Anticommutation bounds for Ising bonds with mixed axes on a triangulated polyhedron with 10 vertices

With Pauli matrices X, Y, Z on 10 sites, H is the sum of
2XᵢXⱼ on i–j = 2–4, 2–10, 3–10, 4–6, 4–9, 7–8, 8–10
3ZᵢZⱼ on i–j = 1–4, 3–9, 4–5, 5–6, 5–9, 6–8, 7–9, 8–9, 9–10
3YᵢYⱼ on i–j = 1–2, 1–6, 1–10, 2–3, 3–4, 5–7, 6–7, 6–10
Bound its lowest eigenvalue E₀.

Bounds, including those on the stars' eigenvalues, are rounded outwards (lower ones down, upper ones up). Percentages come from the printed bounds.

The 24 terms alone give E₀ ≥ −7×2 − 17×3 = −65. If strings P anticommute in pairs, (Σ cP)² = Σ c². Split H into such groups, and add up their minima:
  2X₂X₄ + 3Z₁Z₄ + 3Y₁Y₂ ≥ −√22
  2X₂X₁₀ + 3Z₉Z₁₀ + 3Y₁Y₁₀ ≥ −√22
  2X₃X₁₀ + 3Z₃Z₉ + 3Y₂Y₃ ≥ −√22
  2X₄X₆ + 3Z₅Z₆ + 3Y₁Y₆ ≥ −√22
  2X₄X₉ + 3Z₄Z₅ + 3Y₃Y₄ ≥ −√22
  2X₇X₈ + 3Z₇Z₉ + 3Y₆Y₇ ≥ −√22
  2X₈X₁₀ + 3Z₆Z₈ + 3Y₆Y₁₀ ≥ −√22
  3Z₅Z₉ + 3Y₅Y₇ ≥ −√18
  3Z₈Z₉ ≥ −3
So E₀ ≥ −7×√22 − √18 − 3 ≥ −40.076.

Halving some terms between two groups does better:
  2X₂X₄ + 3Z₁Z₄ + 3Y₁Y₂ ≥ −√22
  2X₂X₁₀ + 3Z₉Z₁₀ + 3Y₁Y₁₀ ≥ −√22
  2X₃X₁₀ + 3Z₃Z₉ + 3Y₂Y₃ ≥ −√22
  2X₄X₆ + 3Z₅Z₆ + 3Y₁Y₆ ≥ −√22
  2X₄X₉ + 3Z₄Z₅ + 3Y₃Y₄ ≥ −√22
  X₇X₈ + 3Z₇Z₉ + 3Y₆Y₇ ≥ −√19
  X₇X₈ + 3Z₈Z₉ ≥ −√10
  2X₈X₁₀ + 3Z₆Z₈ + 3Y₆Y₁₀ ≥ −√22
  3Z₅Z₉ + 3Y₅Y₇ ≥ −√18
So E₀ ≥ −6×√22 − √19 − √10 − √18 ≥ −39.907.

Or split H into stars, each with half of each of one site's bonds. Their lowest eigenvalues are at least −4.744 for {1,5}, −3.606 for {2,8}, −3.501 for {3,7}, −4.501 for {4,10}, −5.501 for {6} and −7.567 for {9}, so E₀ ≥ −45.772.

From above, take a stabilizer state with Z₃Z₉ = Z₄Z₅ = Z₅Z₆ = Z₅Z₉ = Z₆Z₈ = Z₇Z₉ = Y₁Y₂ = Y₁Y₁₀ = −1. Then Z₈Z₉ = Z₅Z₆·Z₅Z₉·Z₆Z₈ = −1. The other 15 terms average 0, as each anticommutes with one of these (X₂X₄ with Z₄Z₅, X₂X₁₀ with Y₁Y₂, X₃X₁₀ with Z₃Z₉, X₄X₆ with Z₄Z₅, X₄X₉ with Z₃Z₉, X₇X₈ with Z₆Z₈, X₈X₁₀ with Z₆Z₈, Z₁Z₄ with Y₁Y₂, …). So E₀ ≤ −9×3 = −27.

Diagonalization certifies −34.35776 ≤ E₀ ≤ −34.35775. Relative to that upper bound, the groups are 16% off, the stars 33% and the stabilizer state 21%. A moment bound minimizes ⟨H⟩ requiring only ⟨O†O⟩ ≥ 0, for O in the span of 1 and:
  the 30 single Paulis (135 moments after symmetry): E₀ ≥ −60.501, 76% off
  the 24 terms, knowing only which anticommute (Lovász): E₀ ≥ −39.728, 16% off
  the terms, with their true products (232 moments): E₀ ≥ −37.585, 9.4% off
  + all strings on a site or bond (3180 moments, 8 s): E₀ ≥ −35.220, 2.5% off
  + products of touching terms (4271 moments, 25 s): E₀ ≥ −34.485, 0.37% off

Uncertified means of each type of term:
term | Lovász | last relaxation | a ground state
XX | −0.378 | −0.267 | −0.249
ZZ | −0.689 | −0.774 | −0.786
YY | −0.660 | −0.410 | −0.402